A two-dimensional donor in a three-quarter disc: local-energy bounds

In effective atomic units, H = −½∇² − 1/r acts in the 2D continuum region r < 1.5, 0 < φ < 3π/2, with ψ = 0 at r = 1.5 and ψ = 0 on the flat part of the boundary. The wave function is regular at r = 0. Bound E, the lowest level with the angular factor sin(2φ/3), from both sides. Levels are counted within that sector.

Bounds, including intermediate ones, are rounded outwards (lower ones down, upper ones up). Gaps and shortfalls come from the printed numbers.

Removing the wall at r = 1.5 lowers every level, to the Coulomb level n = 2/3 + 1/2 = 7/6, so E ≥ −1²/(2·(7/6)²) ≥ −0.3674. A share 0.38 of the kinetic energy holds −1/r above its level n = 7/6, −(18/49)/0.38. The other 0.62 sees the empty cavity, whose lowest level exceeds 2.532, so E ≥ 0.62·2.532 − (18/49)/0.38 ≥ 0.6031. The tangent 1/r ≤ (55/288)/r² + 72/55 turns the empty cavity's Bessel order 2/3 into 1/4. That function's first positive zero exceeds 2.78, so E ≥ 2.78²/4.5 − 72/55 ≥ 0.4083.

The angular factor is an eigenfunction of the angular Laplacian with eigenvalue −4/9. Put r = 1.5x and write the radial function as r^(2/3) f(x). On 0 < x < 1,
  Hf = [−6x f″ − 14f′ − 18f]/(27x).
The boundary condition is f(1) = 0. If f > 0 inside, E lies between the extremes of the local energy e = Hf/f (Barta). For e to stay finite, f needs f′(0) = −(9/7)f(0) (the cusp) and f″(1) = −(7/3)f′(1).

For f = a₀ + a₁x + a₂x² + a₃x³ that means 9a₀ + 7a₁ = 0, a₀ + a₁ + a₂ + a₃ = 0 and 7a₁ + 20a₂ + 39a₃ = 0, so f = 133 − 171x + 15x² + 23x³ = (1 − x)(133 − 38x − 23x²). Then e = (826 + 138x)/(1197 − 342x − 207x²), which is least at x = 0 and greatest at x = 1, so 118/171 ≤ E ≤ 241/162.

Degree 4 allows:
  f = (1 − x)(84 − 24x − 29x² + 11x³) = 84 − 108x − 5x² + 40x³ − 11x⁴,
  f′ = −108 − 10x + 120x² − 44x³,
  f″ = −10 + 240x − 132x²,
  27x·Hf = 2144x − 3030x² + 688x³ + 198x⁴,
  e = (2144 − 886x − 198x²)/(2268 − 648x − 783x² + 297x³).
Expand both polynomials in x^j(1 − x)^(3 − j):
j | numerator | denominator | ratio
0 | 2144 | 2268 | 0.9453
1 | 5546 | 6156 | 0.9009
2 | 4462 | 4725 | 0.9443
3 | 1060 | 1134 | 0.9347
The denominators are positive, so f has no other zero and e is a weighted mean of the ratios. Rows 1 and 0, rounded outwards, prove 0.9009 ≤ E ≤ 0.9454. Subdivision sharpens that to 0.9239 ≤ E ≤ 0.9454, with e least near x = 0.40.

Degree 8 does better:
  f = (1 − x)(17752 − 5072x − 5911x² + 1607x³ + 716x⁴ − 193x⁵ − 45x⁶ + 14x⁷) = 17752 − 22824x − 839x² + 7518x³ − 891x⁴ − 909x⁵ + 148x⁶ + 59x⁷ − 14x⁸,
  f′ = −22824 − 1678x + 22554x² − 3564x³ − 4545x⁴ + 888x⁵ + 413x⁶ − 112x⁷,
  f″ = −1678 + 45108x − 10692x² − 18180x³ + 4440x⁴ + 2478x⁵ − 784x⁶,
  27x·Hf = 444392x − 571302x² − 21276x³ + 188748x⁴ − 22710x⁵ − 23314x⁶ + 5210x⁷ + 252x⁸,
  e = (444392 − 126910x − 148186x² + 40562x³ + 17852x⁴ − 5462x⁵ − 252x⁶)/(479304 − 136944x − 159597x² + 43389x³ + 19332x⁴ − 5211x⁵ − 1215x⁶ + 378x⁷).
Expand both polynomials in x^j(1 − x)^(7 − j):
j | numerator | denominator | ratio
0 | 444392 | 479304 | 0.9271611
1 | 2983834 | 3218184 | 0.9271794
2 | 8422586 | 9084123 | 0.9271766
3 | 12949702 | 13966884 | 0.9271719
4 | 11713760 | 12633678 | 0.9271853
5 | 6238188 | 6728373 | 0.9271466
6 | 1812982 | 1955394 | 0.9271697
7 | 221996 | 239436 | 0.9271622
Rows 5 and 4, rounded outwards, prove 0.9271465 ≤ E ≤ 0.9271853. Subdivision sharpens that to 0.9271610 ≤ E ≤ 0.9271751, with e least at x = 0.

The next level in the sector is Δ ≈ 6.57 higher. Polynomials fitted to flatten e about a numerical solution's energy, checked exactly, give:
degree | lower | upper | gap/Δ | seconds
5 | 0.921 | 0.934 | 0.0020 | 0.007
7 | 0.927138 | 0.927208 | 1.1e-5 | 0.009
9 | 0.92717156 | 0.92717181 | 3.8e-8 | 0.01

At E ≈ 0.9272 the eigenfunction's series begins 1 − 1.29x − 0.0473x² + 0.424x³ − 0.0503x⁴ − 0.0510x⁵, and f/17752 begins 1 − 1.29x − 0.0473x² + 0.424x³ − 0.0502x⁴ − 0.0512x⁵. The printed f of degree 8 has ⟨r⟩ ≈ 0.7206, against 0.7206 for the eigenfunction (both uncertified). Its bounds are 2.1e-6 Δ apart, while its mean energy agrees with E to 1e-8 Δ. The comparison bounds fall short of the best upper bound by 0.20 Δ (free atom), 0.049 Δ (shared kinetic energy) and 0.079 Δ (inverse-square tangent).

Local-energy bounds on the same level with ∂ψ/∂r = −σψ at r = 1.5:
σ | lower | upper
0 | −0.6243 | −0.6242
0.7 | −0.2256 | −0.2255
7 | 0.6288 | 0.6289
∞ (ψ = 0) | 0.9271 | 0.9272
The level crosses zero between σ = 0.7 and 7.